Exactly solvable pieces for the spin-1/2 Heisenberg model on the maple-leaf lattice, J = (3/4, 1/2, 1)

Spins 1/2 sit on the infinite maple-leaf lattice (3⁴.6). Its 2D cell has six sites (A1 to A6), and A4(0,−1) is A4 shifted by (0,−1) cells. Each cell's 15 bonds form three symmetry classes:
class 1, J₁ = 3/4: A1–A2, A1–A5, A2–A5, A3–A4, A3–A6, A4–A6 (making triangles)
class 2, J₂ = 1/2: A1–A4(0,−1), A2–A6, A3–A5(−1,0) (making dimers)
class 3, J₃ = 1: A1–A3(1,0), A1–A6(0,−1), A2–A3, A2–A4(0,−1), A4–A5(−1,0), A5–A6 (making hexagons)
H = Σ J Sᵢ·Sⱼ counts each bond once, with ħ = 1. Bound the ground-state energy per site, e.

Decimal bounds are rounded outwards (lower ones down, upper ones up). Gaps and percentages come from the printed numbers.

Let cₖ be the mean of ⟨S·S⟩ over class k. The classes have 1, 1/2 and 1 bonds per site, so e = (3/4)c₁ + (1/4)c₂ + c₃. An operator inequality on a small piece, averaged over its symmetry copies, constrains c₁, c₂ and c₃ in any state. Minimizing e under such constraints gives a lower bound. A piece's sites are numbered as listed, and a sum of spins shares its letter with its quantum number.

Single bonds allow −3/4 ≤ c₁, c₂, c₃ ≤ 1/4, so e ≥ −3/2, with the optimum c = (−3/4, −3/4, −3/4).

Stars.
(a) On the four-arm star {A1, A2, A5, A3(1,0), A6(0,−1)}, K = S₂+S₃+S₄+S₅ and T = S₁+K give S₁·K = (1/2)T(T+1) − (1/2)K(K+1) − 3/8, with minimum −3/2 at (K, T) = (2, 3/2) (next −1 at (1, 1/2), then 0 at (0, 1/2)). Its bonds 1–2, 1–3 (class 1) and 1–4, 1–5 (class 3) give 2c₁ + 2c₃ ≥ −3/2, which the last optimum's −3 violates.
(b) The four-arm star {A1, A2, A3(1,0), A4(0,−1), A6(0,−1)} has the levels of (a). Its bonds 1–2 (class 1), 1–4 (class 2) and 1–3, 1–5 (class 3) give c₁ + c₂ + 2c₃ ≥ −3/2, which the last optimum's −3 violates.
By (a) and (b), e = (1/4)(2c₁ + 2c₃) + (1/4)(c₁ + c₂ + 2c₃) ≥ −3/8 − 3/8 = −3/4, now at c = (−1/4, −1/4, −1/2).

Simplices.
(c) On the triangle {A1, A5, A3(1,0)}, T = S₁+S₂+S₃ gives S₁·S₂ + S₁·S₃ + S₂·S₃ = (1/2)T(T+1) − 9/8, with minimum −3/4 at T = 1/2 (next 3/4 at 3/2). Its bonds 1–2 (class 1), 2–3 (class 2) and 1–3 (class 3) give c₁ + c₂ + c₃ ≥ −3/4, which the last optimum's −1 violates.
The new optimum also rests on a piece of an earlier kind.
(d) On the two-arm star {A1, A3(1,0), A6(0,−1)}, K = S₂+S₃ and T = S₁+K give S₁·K = (1/2)T(T+1) − (1/2)K(K+1) − 3/8, with minimum −1 at (K, T) = (1, 1/2) (next 0 at (0, 1/2), then 1/2 at (1, 3/2)). Its two bonds of class 3 give 2c₃ ≥ −1, which the last optimum's −1 just meets.
By (d), (a) and (c), e = (1/8)(2c₃) + (1/4)(2c₁ + 2c₃) + (1/4)(c₁ + c₂ + c₃) ≥ −1/8 − 3/8 − 3/16 = −11/16, now at c = (−1/4, 0, −1/2).

Complete multipartite pieces gain nothing, as c = (−1/4, 0, −1/2) still satisfies both inequalities kept for these pieces: 2c₁ + c₂ + c₃ ≥ −2, from equal weights on the square {A1, A2, A5, A4(0,−1)} (opposite corners first); and 2c₁ + 2c₃ ≥ −2, from equal weights on the square {A1, A4(1,0), A5, A3(1,0)} (opposite corners first).

Pieces with weighted inner bonds.
(e) On the tailed triangle {A1, A6(0,−1), A5, A3(1,0)}, K = S₃+S₄, L = S₂+K and T = S₁+L give 2S₁·L + S₃·S₄ = T(T+1) − L(L+1) + (1/2)K(K+1) − 3/2, with minimum −9/4 at (K, L, T) = (0, 1/2, 0) and (1, 3/2, 1) (next −5/4 at (1, 1/2, 0)). Its bonds 1–3 (class 1), 3–4 (class 2) and 1–2, 1–4 (class 3), counted with their weights, give 2c₁ + c₂ + 4c₃ ≥ −9/4, which the last optimum's −5/2 violates.
(f) On the 5-site piece {A1, A6(0,−1), A5, A2, A3(1,0)}, K = S₄+S₅, L = S₃+K, M = S₂+L and T = S₁+M give 3S₁·M + S₃·K = (3/2)T(T+1) − (3/2)M(M+1) + (1/2)L(L+1) − (1/2)K(K+1) − 3/2, with minimum −4 at (K, L, M, T) = (1, 1/2, 1, 1/2) and (1, 3/2, 2, 3/2) (next −3 at (0, 1/2, 1, 1/2)). Its bonds 1–3, 1–4, 3–4 (class 1), 3–5 (class 2) and 1–2, 1–5 (class 3), counted with their weights, give 7c₁ + c₂ + 6c₃ ≥ −4, which the last optimum's −19/4 violates.
(g) The 5-site piece {A1, A3(1,0), A4(0,−1), A2, A6(0,−1)} has the levels of (f). Its bonds 1–4, 3–5 (class 1), 1–3 (class 2) and 1–2, 1–5, 3–4 (class 3), counted with their weights, give 4c₁ + 3c₂ + 7c₃ ≥ −4, which the last optimum's −9/2 violates.
By (e), (f) and (g), e = (5/42)(2c₁ + c₂ + 4c₃) + (5/84)(7c₁ + c₂ + 6c₃) + (1/42)(4c₁ + 3c₂ + 7c₃) ≥ −15/56 − 5/21 − 2/21 = −101/168, now at c = (−13/84, 1/84, −41/84).

Trial states give upper bounds.
Point the spins in a plane, with A1 at 0°, A2 at 120°, A3 at 285°, A4 at 165°, A5 at 240°, A6 at 45°, and turn them by 240° and 240° per cell along the two axes. Then c₁ = (1/4)cos 120°, c₂ = (1/4)cos 75° and c₃ = (1/4)cos 165°, so e ≤ −0.3190.
Put A3 and A5 down and A1, A2, A4 and A6 up, reversing with each step along the second axis. Then 4 of 6, 1 of 3 and 6 of 6 bonds are antiparallel, so c = (−1/12, 1/12, −1/4) and e ≤ −7/24 < −0.2916.
On each antiparallel bond of class 1 or 3, with i up and j down, now apply exp(−2iθ SˣᵢSʸⱼ), and write s = sin θ, u = cos θ. These gates commute, and a partner of spin S shortens a site's mean spin by u^(2S). Summing 2S over a site's partners gives m = 3 (A1, A2, A4, A6) and 4 (A3, A5). With g = uᵐ⁻¹, a gated bond's ⟨S·S⟩ is multiplied by gᵢgⱼ + s(gᵢ + gⱼ), and any other's by u^(2S) for each partner that its ends don't share:
  c₁ = (1/12)u⁴ − (1/6)u⁵ − (1/6)su² − (1/6)su³
  c₂ = (1/12)u² + (1/12)u⁴ − (1/12)u⁶
  c₃ = −(1/12)u⁴ − (1/6)u⁵ − (1/3)su² − (1/6)su³
At s = 0.35, c ≈ (−0.1552, 0.0810, −0.3347) and e ≤ −0.4308.
Or isolate the bonds {A1, A3(1,0)}, {A2, A4(0,−1)} and {A5, A6}, repeated in every cell. Rotation-averaged ground states make all other bonds vanish. So e ≤ (−3 × 3/4)/6 = −3/8 = −0.375.

Each row keeps the pieces above it, except in the last column. Gaps run from the exact fractions above to the −0.4308 of the gated state, relative to its magnitude.
pieces added | inequalities kept for these pieces (the strongest for each left side) | e ≥ | gap | e ≥ from these and single bonds
single bonds | 6 | −1.5000 | 248% | −1.5000
stars | 13 | −0.7500 | 74% | −0.7500
simplices | 2 | −0.6875 | 60% | −0.8750
complete multipartite pieces | 2 | −0.6875 | 60% | −1.1250
pieces with weighted inner bonds | 63 | −0.6012 | 40% | −0.6012
The last column also rests on:
  for simplices, e = (1/2)(−c₂) + (1/4)c₃ + (3/4)(c₁ + c₂ + c₃) ≥ −1/8 − 3/16 − 9/16 = −7/8
  for complete multipartite pieces, e = (1/2)c₃ + (1/4)(2c₁ + c₂ + c₃) + (1/8)(2c₁ + 2c₃) ≥ −3/8 − 1/2 − 1/4 = −9/8
Of the inequalities kept in all rows together, 71 aren't printed above, as no bound in the table needs them.

So −0.6012 ≤ e ≤ −0.4308. The gated state leaves slack 0.6818 in (e), 0.9864 in (f) and 1.2793 in (g). Multiplied by 5/42, 5/84 and 1/42, that is 48%, 34% and 18% of the gap of 0.1704. With e ≤ −0.4308, single bonds and the lettered inequalities force c₁ ≥ −0.611; c₂ ≥ −0.509; −0.500 ≤ c₃ ≤ 0.083.

Varying J₁ alone also uses:
  3c₁ ≥ −3/4, from equal weights on the triangle {A1, A2, A5}
  c₁ + 2c₂ + 4c₃ ≥ −9/4, from weights 2 (1–2, 1–3, 1–4) and 1 (3–4) on the tailed triangle {A1, A3(1,0), A4(0,−1), A6(0,−1)}
  2c₁ + 2c₂ + 5c₃ ≥ −11/4, from weights 2 (1–2, 1–3, 1–4, 1–5) and 1 (4–5) on the 5-site piece {A1, A3(1,0), A6(0,−1), A2, A4(0,−1)}
  6c₁ + 2c₂ + 4c₃ ≥ −3, from weights 2 (1–2, 1–3, 1–4, 1–5, 1–6) and 1 (3–4, 5–6) on the 6-site piece {A1, A3(1,0), A2, A5, A4(0,−1), A6(0,−1)}
The bound is then a broken line:
J₁ | optimal c | e ≥
0 to 1/8 | (1/4, −1/4, −1/2) | −9/16 + (1/4)J₁
1/8 to 1/4 | (0, −1/8, −1/2) | −17/32
1/4 to 1/2 | (−1/8, 0, −1/2) | −1/2 − (1/8)J₁
1/2 to 43/44 | (−13/84, 1/84, −41/84) | −163/336 − (13/84)J₁
43/44 to 5/4 | (−3/16, −1/16, −7/16) | −29/64 − (3/16)J₁
5/4 to 2 | (−1/4, 0, −3/8) | −3/8 − (1/4)J₁